Counting the bound states of the well e^(−r) − e^(−8r)

In the continuum in three dimensions, H = −∇² + V(r) (ħ = 1, mass ½), with V(r) = −150(e^(−r) − e^(−8r)). For E = 0, −10 and −40, limit the number N(ℓ) of levels below E with angular momentum ℓ, and the total Σ(2ℓ + 1)N(ℓ).

Limits and their constants are rounded outwards to the digits shown (lower ones down, upper ones up), before being turned into whole counts. The tables' limits and the percentages come from the printed numbers.

In t = ln r, N(ℓ) counts the levels of −d²/dt² − q below −λ², where λ = ℓ + ½ and q = r²(E − V). At E = 0, q = 150r²(1 − e^(−7r))e^(−r), which peaks at r ≈ 2.0. As q ≤ 81.21 ≤ 9.5², only ℓ ≤ 8 can count (Hardy). Each nodal interval needs its own share of ∫q₊^p dt, where q₊ = max(q, 0) (Bargmann for p = 1, otherwise Glaser–Martin–Grosse–Thirring):
∫q₊ dt = 4725/32 ≈ 147.66, times 1/2, gives N ≤ 73.83/λ
∫q₊² dt ≈ 8398.4, times 3/16, gives N ≤ 1575/λ³
∫q₊⁴ dt ≈ 3.8887×10⁷, times 945/8192, gives N ≤ 4486000/λ⁷
Solvable wells in t, with y ∝ r^b, give both limits. Morse's c + A(2y − y²) has ⌈(√A − √(λ² − c))/|b| − ½⌉ levels. Pöschl and Teller's c + Ay/(1 + y)² has ⌈(√(A + b²/4) − 2√(λ² − c))/b − ½⌉ levels. A negative count means none. Interval arithmetic proves:
(a) Aimed at ℓ = 6, y = √(r/2) allows q ≥ −200.94 + 280(2y − y²), so N ≥ ⌈32.966 − 2√(λ² + 200.94)⌉.
(b) Aimed at ℓ = 0, y = (r/1.5)² allows q ≥ −6.14 + 284y/(1 + y)², so N ≥ ⌈7.940 − √(λ² + 6.14)⌉.
(c) Aimed at ℓ = 6, y = (r/1.9)^(5/2) allows q ≤ 18.9 + 264y/(1 + y)², so N ≤ ⌈6.019 − 4√(λ² − 18.9)/5⌉ for λ² > 18.9.
(d) Aimed at ℓ = 0, y = (r/1.8)² allows q ≤ 348y/(1 + y)², so N ≤ ⌈8.841 − λ⌉.
The table has the three integral limits that depend on λ, which are to be rounded down, and the lettered ones, which are to be rounded up. Then come the range that all the limits prove, and the true N from a validated node count.
ℓ | p=1 | p=2 | p=4 | (a) | (b) | (c) | (d) | proved | N
0 | 147.7 | 12600 | 575000000 | 4.59 | 5.41 | none | 8.35 | 6–9 | 7
1 | 49.3 | 467 | 263000 | 4.45 | 5.04 | none | 7.35 | 6–8 | 7
2 | 29.6 | 101 | 7350 | 4.17 | 4.42 | none | 6.35 | 5–7 | 6
3 | 21.1 | 36.8 | 698 | 3.76 | 3.65 | none | 5.35 | 4–6 | 5
4 | 16.5 | 17.3 | 121 | 3.22 | 2.80 | 5.09 | 4.35 | 4–5 | 4
5 | 13.5 | 9.47 | 29.5 | 2.55 | 1.90 | 3.33 | 3.35 | 3–4 | 3
6 | 11.4 | 5.74 | 9.16 | 1.77 | 0.98 | 2.16 | 2.35 | 2–3 | 2
7 | 9.85 | 3.74 | 3.37 | 0.89 | 0.04 | 1.13 | 1.35 | 1–2 | 1
8 | 8.69 | 2.57 | 1.40 | −0.10 | −0.92 | 0.18 | 0.35 | 0–1 | 1
The total, 220, is bracketed by 6 + 18 + 25 + 28 + 36 + 33 + 26 + 15 = 187 and 9 + 24 + 35 + 42 + 45 + 44 + 39 + 30 + 17 = 285. For ℓ ≤ 8, Bargmann alone allows 1287, and all the integrals 956. Numerically, as λ rises from ½, N drops at λ ≈ 1.7283, 3.0490, 4.2485, 5.3755, 6.4546, 7.4998 and 8.5193. These have Σλ ≈ 36.8750 and Σλ³ ≈ 1574.59, which are 50% and 99.97% of their Lieb–Thirring limits, 73.83 and 1575.

At E = −10, q = 10r²(−1 + 15e^(−r) − 15e^(−8r)), which peaks at r ≈ 1.4 and vanishes at 0.00996 and 2.71. As q ≤ 52.96 ≤ 7.5², only ℓ ≤ 6 can count. The integrals are about 73.908, 2785.4 and 5546900, so N ≤ 36.96/λ, 522.3/λ³ and 639900/λ⁷.
(a) Aimed at ℓ = 4, y = r/1.4 allows q ≥ −28.74 + 80(2y − y²), so N ≥ ⌈8.444 − √(λ² + 28.74)⌉.
(b) Aimed at ℓ = 0, y = (r/1.5)^(5/4) allows q ≥ −6.69 + 58(2y − y²), so N ≥ ⌈5.592 − 4√(λ² + 6.69)/5⌉.
(c) Aimed at ℓ = 4, y = (r/1.3)³ allows q ≤ 10.05 + 192y/(1 + y)², so N ≤ ⌈4.146 − 2√(λ² − 10.05)/3⌉ for λ² > 10.05.
(d) Aimed at ℓ = 0, y = (r/1.1)^(5/2) allows q ≤ 284y/(1 + y)², so N ≤ ⌈6.260 − 4λ/5⌉.
ℓ | p=1 | p=2 | p=4 | (a) | (b) | (c) | (d) | proved | N
0 | 73.92 | 4180 | 82000000 | 3.05 | 3.48 | none | 5.86 | 4–6 | 4
1 | 24.7 | 155 | 37500 | 2.87 | 3.20 | none | 5.06 | 4–6 | 4
2 | 14.8 | 33.5 | 1050 | 2.52 | 2.71 | none | 4.26 | 3–5 | 3
3 | 10.6 | 12.2 | 99.5 | 2.04 | 2.11 | 3.16 | 3.46 | 3–4 | 3
4 | 8.22 | 5.74 | 17.2 | 1.44 | 1.43 | 2.02 | 2.66 | 2–3 | 2
5 | 6.72 | 3.14 | 4.21 | 0.76 | 0.72 | 1.15 | 1.86 | 1–2 | 1
6 | 5.69 | 1.91 | 1.31 | 0.01 | −0.01 | 0.37 | 1.06 | 1 | 1
The total, 94, is bracketed by 4 + 12 + 15 + 21 + 18 + 11 + 13 = 94 and 6 + 18 + 25 + 28 + 27 + 22 + 13 = 139.

At E = −40, q = 10r²(−4 + 15e^(−r) − 15e^(−8r)), which peaks at r ≈ 0.81 and vanishes at 0.0468 and 1.32. As q ≤ 17.39 ≤ 4.5², only ℓ ≤ 3 can count. The integrals are about 19.859, 245.53 and 52663, so N ≤ 9.930/λ, 46.04/λ³ and 6076/λ⁷.
(a) Aimed at ℓ = 2, y = (r/0.81)^(5/4) allows q ≥ −7.07 + 24(2y − y²), so N ≥ ⌈3.419 − 4√(λ² + 7.07)/5⌉.
(b) Aimed at ℓ = 0, y = (r/0.81)^(3/2) allows q ≥ −2.44 + 19(2y − y²), so N ≥ ⌈2.405 − 2√(λ² + 2.44)/3⌉.
(c) Aimed at ℓ = 2, y = (r/0.75)³ allows q ≤ 1.34 + 68y/(1 + y)², so N ≤ ⌈2.294 − 2√(λ² − 1.34)/3⌉ for λ² > 1.34.
(d) Aimed at ℓ = 0, y = (r/0.66)³ allows q ≤ 88y/(1 + y)², so N ≤ ⌈8/3 − 2λ/3⌉.
ℓ | p=1 | p=2 | p=4 | (a) | (b) | (c) | (d) | proved | N
0 | 19.9 | 369 | 778000 | 1.25 | 1.31 | none | 2.34 | 2–3 | 2
1 | 6.62 | 13.7 | 356 | 0.97 | 0.96 | 1.66 | 1.67 | 1–2 | 2
2 | 3.98 | 2.95 | 9.96 | 0.49 | 0.43 | 0.82 | 1.00 | 1 | 1
3 | 2.84 | 1.08 | 0.95 | −0.10 | −0.16 | 0.10 | 0.34 | 0 | 0
The total, 13, is bracketed by 2 + 3 + 5 = 10 and 3 + 6 + 5 = 14.